Moment bounds for a linear bridge between formally e_g¹ and e_g³ ions

The cluster has five orbitals and six electrons, with model parameters in eV:
- ion A: orbitals z² and x²−y² at ε = 0.5, with z² raised by 0.5; U = 3, J = 0.5
- ligand L: orbital z at ε = −3; U = 3
- ion B: orbitals z² and x²−y² at ε = −3.5, with z² raised by 0.5; U = 3, J = 0.5
Each atom has Σ εᵢnᵢ + U Σ nᵢ↑nᵢ↓, plus Kanamori's (U − 5J/2)nᵢnⱼ − 2J Sᵢ·Sⱼ + J(c†ᵢ↑c†ᵢ↓cⱼ↓cⱼ↑ + h.c.) for each pair of its orbitals. The hopping −t Σσ (c†ᵢσ cⱼσ + h.c.) has t = 0.6 for A(z²)–L(z) and B(z²)–L(z).

E(S) is this finite model's lowest energy with total spin S, measured from −6 eV, the rounded minimum without hopping. Do high-degree operators on single atoms or bilinears between atoms give the better lower bound?

Bounds are rounded outwards (lower ones down, upper ones up). Gaps and percentages come from the printed numbers, and those marked ≤ are rounded up.

Writing n(s) for n electrons with spin s, the interacting atoms have these lowest energies at and near their fillings:
- A: 0(0) at 0; 1(1/2) at 0.5; 2(0) at 3.793; 2(1) at 3
- L: 0(0) at 0; 1(1/2) at −3; 2(0) at −3
- B: 2(0) at −4.207; 2(1) at −5; 3(1/2) at −3.5; 4(0) at 0

Without hopping, a lowest state has 1(1/2) on A, 2(0) on L and 3(1/2) on B, at 0.5 − 3 − 3.5. With it, numerical eigenvectors give E(0) ≤ −0.34223, E(1) ≤ −0.34951 and E(2) ≤ 0.7800. For certified lower bounds we minimize ⟨H⟩ over symmetric moments that make ⟨X†Y⟩ positive semidefinite for X and Y in one list for the whole cluster, in a state annihilated by Σnᵢ − 6, by the total Sᶻ − S and S⁺, and by operators that lead to an impossible sector. The list always has 1, c, c† and the bilinears within each atom.

One route adds the bilinears between atoms, which gives the D, Q and G conditions. The other makes each interacting atom's density matrix positive, and adds the spin-½ parts of its cubic operators c†cc and quintic ones c†c†ccc, with adjoints, in which just one orbital, a hopping one, appears an odd number of times. For example, with A's orbitals numbered in order, the commutator of c₁↑ with that atom's energy is c₁↑ + 3n₁↓c₁↑ + 1.5n₂↑c₁↑ + 2n₂↓c₁↑ − 0.5S⁻₂c₁↓ + 0.5c†₁↓c₂↓c₂↑. Spin dressing adds Sᶻc↑ + S⁻c↓, with an ion's spin and another atom's hopping electron.

constraints | moments for each S | seconds | E(0) ≥ | E(1) ≥ | gap/|E(1)|
atomic density matrices | 49, 91 | 0.2 | −0.456 | −0.4425 | 27%
those + cubic | 91, 175 | 0.3 | −0.3925 | −0.3511 | 0.45%
those + cubic + quintic | 163, 319 | 0.5 | −0.3925 | −0.3511 | 0.45%
DQG | 76, 165 | 0.2 | −0.34321 | −0.34952 | ≤0.01%
DQG + atomic density matrices | 82, 175 | 0.6 | −0.34295 | −0.34952 | ≤0.01%
both routes | 178, 367 | 0.6 | −0.34266 | −0.34952 | ≤0.01%
both + spin dressing | 218, 459 | 0.9 | −0.34233 | −0.34952 | ≤0.01%

For the triplet, which hopping takes down to −0.350 eV, DQG ends within 0.01 meV, while the atomic route leaves 1.59 meV. The trial states put the singlet 7.28 meV above the triplet, and the table proves at least 7.18 meV. These are some uncertified optimal moments for S = 1, each rounded on its own, where a hop is Σσ (c†c + h.c.).

mean of | first row | with cubic | DQG | last row | trial state, symmetrized
electrons in A(z²) | 0.165 | 0.090 | 0.087 | 0.087 | 0.087
electrons in A(x²−y²) | 1.000 | 1.000 | 1.000 | 1.000 | 1.000
electrons in L(z) | 1.835 | 1.892 | 1.893 | 1.893 | 1.893
electrons in B(z²) | 1.003 | 1.019 | 1.019 | 1.019 | 1.019
electrons in B(x²−y²) | 1.997 | 1.999 | 2.000 | 2.000 | 2.000
spin squared on A | 0.940 | 0.839 | 0.836 | 0.836 | 0.836
spin squared on B | 0.750 | 0.730 | 0.729 | 0.729 | 0.729
hop A(z²)–L(z) | 0.840 | 0.781 | 0.777 | 0.777 | 0.777
hop L(z)–B(z²) | 0.602 | 0.335 | 0.329 | 0.329 | 0.329
spin product of A and B | 0.191 | 0.250 | 0.251 | 0.251 | 0.251

Scaling every hopping changes the comparison as follows.

S | factor | E(S) ≤ | with cubic | gap | DQG | gap
0 | 0.25 | −0.023010 | −0.0255 | 11% | −0.023022 | ≤0.06%
0 | 0.5 | −0.09054 | −0.1011 | 12% | −0.09067 | 0.14%
0 | 2 | −1.1779 | −1.382 | 17% | −1.1816 | 0.31%
0 | 4 | −3.5798 | −4.058 | 13% | −3.5889 | 0.25%
1 | 0.25 | −0.023048 | −0.023053 | 0.022% | −0.023049 | ≤0.01%
1 | 0.5 | −0.091108 | −0.091187 | 0.087% | −0.091109 | ≤0.01%
1 | 2 | −1.24014 | −1.2543 | 1.1% | −1.24015 | ≤0.01%
1 | 4 | −3.81926 | −3.8474 | 0.74% | −3.81927 | ≤0.01%